Consistent marginals for the bond-alternating XXZ chain

Each cell n ∈ ℤ has two spins ½, with Pauli matrices (Xₙ, Yₙ, Zₙ) and (X′ₙ, Y′ₙ, Z′ₙ), and

H = Σₙ [XₙX′ₙ + YₙY′ₙ + ZₙZ′ₙ + 0.75 (X′ₙXₙ₊₁ + Y′ₙYₙ₊₁) + Z′ₙZₙ₊₁].

Bound the ground-state energy per cell, e, by requiring a cluster's density matrix to look translation invariant.

Gaps and percentages come from the printed, rounded numbers, unless stated otherwise.

On the consecutive sites 1, 1′, 2, 2′, 3 (written 1…3), sharing each term equally among its copies gives

K = (1/2) (X₁X′₁ + X₂X′₂ + Y₁Y′₁ + Y₂Y′₂ + Z₁Z′₁ + Z₂Z′₂ + Z′₁Z₂ + Z′₂Z₃) + (3/8) (X′₁X₂ + X′₂X₃ + Y′₁Y₂ + Y′₂Y₃),

whose translates add up to H. The sectors of K begin at −3.568 for even parity of the number of steps down from all spins up and −3.568 for odd. So e ≥ −3.568 (bounds are verified and rounded outwards). Averaged over translations, the true state has the same reduced density matrix (marginal) on sites 1, 1′, 2 and on 2, 2′, 3, and minimizing ⟨K⟩ under that condition raises the bound to −3.465. To see what matters, each row below requires one more operator to have the same mean on all its copies in the cluster. Each was picked for its gain and simplicity, from up to 13 tried at that step.

operator | copies' means in the previous optimal density matrix | e ≥ | part of the full gain so far | lost if only this row is dropped (from unrounded values)
XₙX′ₙ | −0.86, −0.63 | −3.510 | 56% | 7%
X′ₙXₙ₊₁ | −0.40, −0.61 | −3.483 | 83% | 3%
ZₙZ′ₙ | −0.804, −0.756 | −3.478 | 87% | 8%
Z′ₙZₙ₊₁ | −0.477, −0.555 | −3.471 | 94% | 5%
YₙY′ₙ | −0.776, −0.733 | −3.467 | 98% | 4%

The multipliers of these conditions add terms that cancel between translates. Rounded, they give the certificate

K′ = 0.25 X₁X′₁ + 0.75 X₂X′₂ + 0.25 Y₁Y′₁ + 0.75 Y₂Y′₂ + 0.25 Z₁Z′₁ + 0.75 Z₂Z′₂ + 0.5 X′₁X₂ + 0.25 X′₂X₃ + 0.375 Y′₁Y₂ + 0.375 Y′₂Y₃ + 0.75 Z′₁Z₂ + 0.25 Z′₂Z₃.

The sectors of K′ begin at −3.4723 for even parity and −3.4723 for odd. So e ≥ −3.473. The last row's −3.467 uses the multipliers before rounding, and the full −3.465 uses all the conditions, in separate certificates.

Matrix-product states of bond dimension χ give e ≤ −3.203 (χ = 2), −3.339 (χ = 4) and −3.343 (χ = 8 to 32). The best product state found has −2.000, so the correlation energy is about 1.343. The table's three lower bounds impose no condition, equal means for the terms of H, and equal marginals. The gap from the third to −3.343 is given relative to the correlation energy.

best cluster tried of each length | states | no condition | terms of H | marginals | gap | time
1, 1′, 2 | 8 | −3.693 | −3.693 | −3.693 | 26% | 0.4 s
1…2′ | 16 | −3.693 | −3.693 | −3.693 | 26% | 0.02 s
1…3 | 32 | −3.568 | −3.465 | −3.465 | 9.1% | 0.04 s
1…3′ | 64 | −3.544 | −3.465 | −3.465 | 9.1% | 0.05 s
1…4 | 128 | −3.506 | −3.397 | −3.397 | 4.0% | 0.1 s
1…4′ | 256 | −3.485 | −3.397 | −3.397 | 4.0% | 1 s

Hence −3.397 ≤ e ≤ −3.343. The lower bound comes from the marginals on sites 1…4′, by a separate certificate that is not printed. On sites 1…4′, operators outside H add nothing to the digits of −3.397.

uncertified mean | optimum on 5 spins | on 8 | trial state
XₙX′ₙ | −0.745 | −0.765 | −0.830
YₙY′ₙ | −0.745 | −0.765 | −0.830
ZₙZ′ₙ | −0.779 | −0.799 | −0.860
X′ₙXₙ₊₁ | −0.459 | −0.407 | −0.310
Y′ₙYₙ₊₁ | −0.459 | −0.407 | −0.310
Z′ₙZₙ₊₁ | −0.507 | −0.457 | −0.358

The optimum has entropy 1.00 bits on sites 1…3 but 1.35 on 1, 1′, 2, a drop that no translation-invariant state can have. On 1…4′ the drop is 0.92 bits.

With coefficient g on O = ZₙZ′ₙ + Z′ₙZₙ₊₁, equal marginals within sites 1…4 and freshly optimized trial states with χ ≤ 16 give:

g | e ≥ | e ≤ | product state | gap | ⟨O⟩ at the optimum | in the trial state
0.25 | −2.560 | −2.523 | −1.750 | 4.8% | −0.975 | −0.967
0.5 | −2.816 | −2.775 | −1.750 | 4.0% | −1.069 | −1.054
1 | −3.397 | −3.343 | −2.000 | 4.0% | −1.256 | −1.218
1.5 | −4.072 | −3.995 | −3.000 | 7.7% | −1.444 | −1.395
2 | −4.836 | −4.755 | −4.000 | 11% | −1.606 | −1.642